Solvable potentials from below for a quadratic potential with a 1/r⁴ core in four dimensions

(a) A particle in four dimensions has H = −∇² + V with V = r²/2 + 9/r⁴ (ħ²/2m = 1). E₀ < E₁ < … are its levels with angular momentum ℓ = 1. Bound the first levels from below, each by its own solvable potential, and enclose the spacing E₁ − E₀.
(b) As in (a), with V = 9r² + 9/r⁴.

Bounds are rounded outwards (lower ones down, upper ones up). Percentages and bounds on E₁ − E₀ come from the rounded numbers as printed.

(a) Writing ψ = rYf(r), with Y a spherical harmonic, makes f a radial function in 6 dimensions, with ∇²f = f″ + 5f′/r and weight r⁵.

By the min–max principle, V ≥ V₀ + C everywhere puts each level at least C above the matching level of V₀. The best V₀ can differ for each n.

Level n = 0. The isotonic potential V₀ = 49r²/100 + 441/(100r²) has levels eₙ = (7/10)(4n + 39/5). Since
  r⁴(V − V₀ + 51/100) = r⁶/100 + 51r⁴/100 − 441r²/100 + 9 = (r² − 4)²(r²/100 + 3551/6400) + (9/256)(r² − 28/15)² ≥ 0
min–max gives E₀ ≥ 273/50 − 51/100 = 99/20.

Level n = 1. The isotonic potential V₀ = 49r²/100 + 441/(100r²) has levels eₙ = (7/10)(4n + 39/5). Since
  r⁴(V − V₀ + 8/15) = r⁶/100 + 8r⁴/15 − 441r²/100 + 9 = (1/100)r²(r² − 4)² + (46/75)(r² − 15/4)² + 3r²/100 + 3/8 ≥ 0
min–max gives E₁ ≥ 413/50 − 8/15 = 1159/150.

Level n = 2. With the same comparison to V₀ = 49r²/100 + 441/(100r²), min–max gives E₂ ≥ 553/50 − 8/15 = 1579/150.

Upper bounds. The eigenvalues of H on any two-dimensional subspace, its Ritz values, lie above E₀ and E₁ in turn. Take φ = r^(7/4) e^(−3r²/8) and the orthogonal χ = (r² − 19/3)φ. Matrix elements are taken as (g, Hh) = ∫(g′h′ + Vgh). Averaging over the normalized φ², ⟨rⁿ⁺²⟩/⟨rⁿ⟩ = (2n + 19)/3, so ⟨1/r⁴⟩ = 3/55, ⟨1/r²⟩ = 1/5, ⟨r²⟩ = 19/3, ⟨r⁴⟩ = 437/9 and ⟨r⁶⟩ = 437. Then
  (φ, Hφ) = ⟨17r²/16 − 21/8 + 49/(16r²) + 9/r⁴⟩ = 323/48 − 21/8 + 49/80 + 27/55 = 3437/660
  (φ, Hχ) = ⟨17r⁴/16 − 521r²/48 + 371/16 − 499/(48r²) − 57/r⁴⟩ = 7429/144 − 9899/144 + 371/16 − 499/240 − 171/55 = 419/495
  (χ, Hχ) = ⟨17r⁶/16 − 229r⁴/12 + 7843r²/72 − 2153/12 + 1273/(144r²) + 361/r⁴⟩ = 7429/16 − 100073/108 + 149017/216 − 2153/12 + 1273/720 + 1083/55 = 6895/99
  ‖χ‖² = ⟨r⁴ − 38r²/3 + 361/9⟩ = 437/9 − 722/9 + 361/9 = 76/9
The Ritz values solve (E − 3437/660)(E − 6895/836) = 175561/2069100, so E₀ ≤ 21091/3135 − √((19061/12540)² + 175561/2069100) < 5.18 and E₁ ≤ 21091/3135 + √((19061/12540)² + 175561/2069100) < 8.28.

So 4.95 ≤ E₀ ≤ 5.18 and 7.72 ≤ E₁ ≤ 8.28, which gives 2.54 ≤ E₁ − E₀ ≤ 3.33. Numerically (not certified) the levels are 5.168, 8.241 and 11.263, so the lower bounds 4.95, 7.72 and 10.52 miss by 7.1%, 17% and 24% of the first spacing.

(b) Level n = 0. The isotonic potential V₀ = 9r² + 12/r² has levels eₙ = 3(4n + 10). Since
  r⁴(V − V₀ + 4) = 4r⁴ − 12r² + 9 = 4(r² − 3/2)² ≥ 0
min–max gives E₀ ≥ 30 − 4 = 26.

Level n = 1. The Kratzer potential V₀ = 425/(4r²) − 198/r has levels eₙ = −9801/(n + 11)². Since
  r⁴(V − V₀ − 213/2) = 9r⁶ − 213r⁴/2 + 198r³ − 425r²/4 + 9 = (r − 8/5)²[(r − 5/8)²(9r² + 801r/20 + 9) + 667r²/4096] + 413r⁴/102400 + 3977r³/16000 ≥ 0
min–max gives E₁ ≥ −1089/16 + 213/2 = 615/16.

Level n = 2. With the same comparison to V₀ = 9r² + 12/r², min–max gives E₂ ≥ 54 − 4 = 50.

Upper bounds. Take φ = r^(7/2) e^(−7r²/4) and the orthogonal χ = (r² − 13/7)φ. Averaging over the normalized φ², ⟨rⁿ⁺²⟩/⟨rⁿ⟩ = (n + 13)/7, so ⟨1/r⁴⟩ = 49/99, ⟨1/r²⟩ = 7/11, ⟨r²⟩ = 13/7, ⟨r⁴⟩ = 195/49 and ⟨r⁶⟩ = 3315/343. Then
  (φ, Hφ) = ⟨85r²/4 − 49/2 + 49/(4r²) + 9/r⁴⟩ = 1105/28 − 49/2 + 343/44 + 49/11 = 381/14
  (φ, Hχ) = ⟨85r⁴/4 − 1987r²/28 + 259/4 − 55/(4r²) − 117/(7r⁴)⟩ = 16575/196 − 25831/196 + 259/4 − 35/4 − 91/11 = 271/539
  (χ, Hχ) = ⟨85r⁶/4 − 822r⁴/7 + 21613r²/98 − 147 + 247/(28r²) + 1521/(49r⁴)⟩ = 281775/1372 − 160290/343 + 280969/686 − 147 + 247/44 + 169/11 = 81537/3773
  ‖χ‖² = ⟨r⁴ − 26r²/7 + 169/49⟩ = 195/49 − 338/49 + 169/49 = 26/49
The Ritz values solve (E − 381/14)(E − 81537/2002) = 73441/154154, so E₀ ≤ 34005/1001 − √((13527/2002)² + 73441/154154) < 27.2 and E₁ ≤ 34005/1001 + √((13527/2002)² + 73441/154154) < 40.8.

So 26.0 ≤ E₀ ≤ 27.2 and 38.4 ≤ E₁ ≤ 40.8, which gives 11.2 ≤ E₁ − E₀ ≤ 14.8. Numerically (not certified) the levels are 27.14, 40.67 and 53.89, so the lower bounds 26.0, 38.4 and 50.0 miss by 8.4%, 17% and 29% of the first spacing.